A Landau-level droplet of four spin-polarized fermions at L = 18 with Coulomb repulsion: bounds from smaller clusters

Four spin-polarized fermions in the plane are restricted to one Landau level, with orbitals of angular momentum 0, 1, 2, … and total angular momentum L = 18, which leaves 34 states. A pair of relative angular momentum m (odd) has the energy V_m = (2m − 1)!!/(2m)!!, which is 1/r in the lowest level, scaled. Bound the least interaction energy E.

Bounds are rounded outwards (lower ones down, upper ones up), the certificate's constant down, and the first term of each S(x) up. Gaps come from the printed numbers.

The energy is Σ V_m n_m, where n_m ≥ 0 is the mean number of pairs with that m, so conditions on the n_m bound it from below. The m of the 6 pairs sum to 4/2 times the part of L that isn't in the centre of mass, so Σ m n_m ≤ 4·18/2 = 36, a mean m ≤ 6. The optimum, on the convex hull of V_m, is n₅ = 3 and n₇ = 3, with V₅ = 63/256 and V₇ = 429/2048, so E ≥ 3·(63/256) + 3·(429/2048) → 1.366.

The guiding-centre structure factor at wave number √x is a mean square. Averaged over directions, that says S(x) = 2 exp(x/2) + Σ n_m L_m(x) ≥ 0, with Laguerre's L_m. With the first term rounded up, that optimum has S(0.6) ≈ 2.7 + 3·(−0.534) + 3·(−0.504) ≈ −0.4. Imposing it at 19 points up to x = 5 gives 1.408, at n₃ ≈ 0.632, n₅ ≈ 3.55 and n₉ ≈ 1.82 (rounded afterwards). The rounded certificate is V_m ≥ 0.40566 − 0.0204 m + 0.108 L_m(0.6) for m = 1, 3, …, 17, so E ≥ 6·0.40566 − 0.0204·36 − 0.108·2.7 ≥ 1.407. The unrounded certificate, which isn't printed, proves the stronger 1.408.

Clusters give another bound. Let e_k(M) be the least energy of k particles with angular momentum M. Any k of the four have the same energy per pair as the whole, and a mean internal M ≤ 18(k − 1)/3, so the lower convex hull of e_k over all M ≤ 18 bounds that energy. Only M near the mean are listed, but the hull also takes in the others, bounded by diagonalization or by the hull for k − 1.
k = 3, mean M ≤ 12: for M = 7 to 17, e₃ ≥ 1.0056, 0.9651, 0.8085, 0.8085, 0.7785, 0.6986, 0.6986, 0.6823, 0.6234, 0.6234, 0.6117. The hull rests on M = 12, so E ≥ (6/3)·0.6986 ≥ 1.397.

From above, the best single configuration, in the orbitals 3, 4, 5, 6, has n₁, n₃, …, n₁₅ ≈ 0.88, 1.05, 1.08, 1.34, 1.19, 0.45, 0, 0 and, from all its unrounded n_m, E ≤ 1.615. Diagonalization gives 0.04, 1.95, 1.59, 0.95, 0.68, 0.50, 0.24, 0.05 and E ≤ 1.474.
bound | largest matrix | E ≥ | gap/1.474 | time
pairs | 1 | 1.366 | 7.3% | –
pairs and S(x) | 1 | 1.408 | 4.5% | 2 ms
k = 3 | 24 | 1.397 | 5.2% | 20 ms

For L = 15 to 20, the best of these methods, rerun at each L, put E in [1.543, 1.694], [1.494, 1.652], [1.449, 1.614], [1.408, 1.474], [1.367, 1.474], [1.336, 1.443].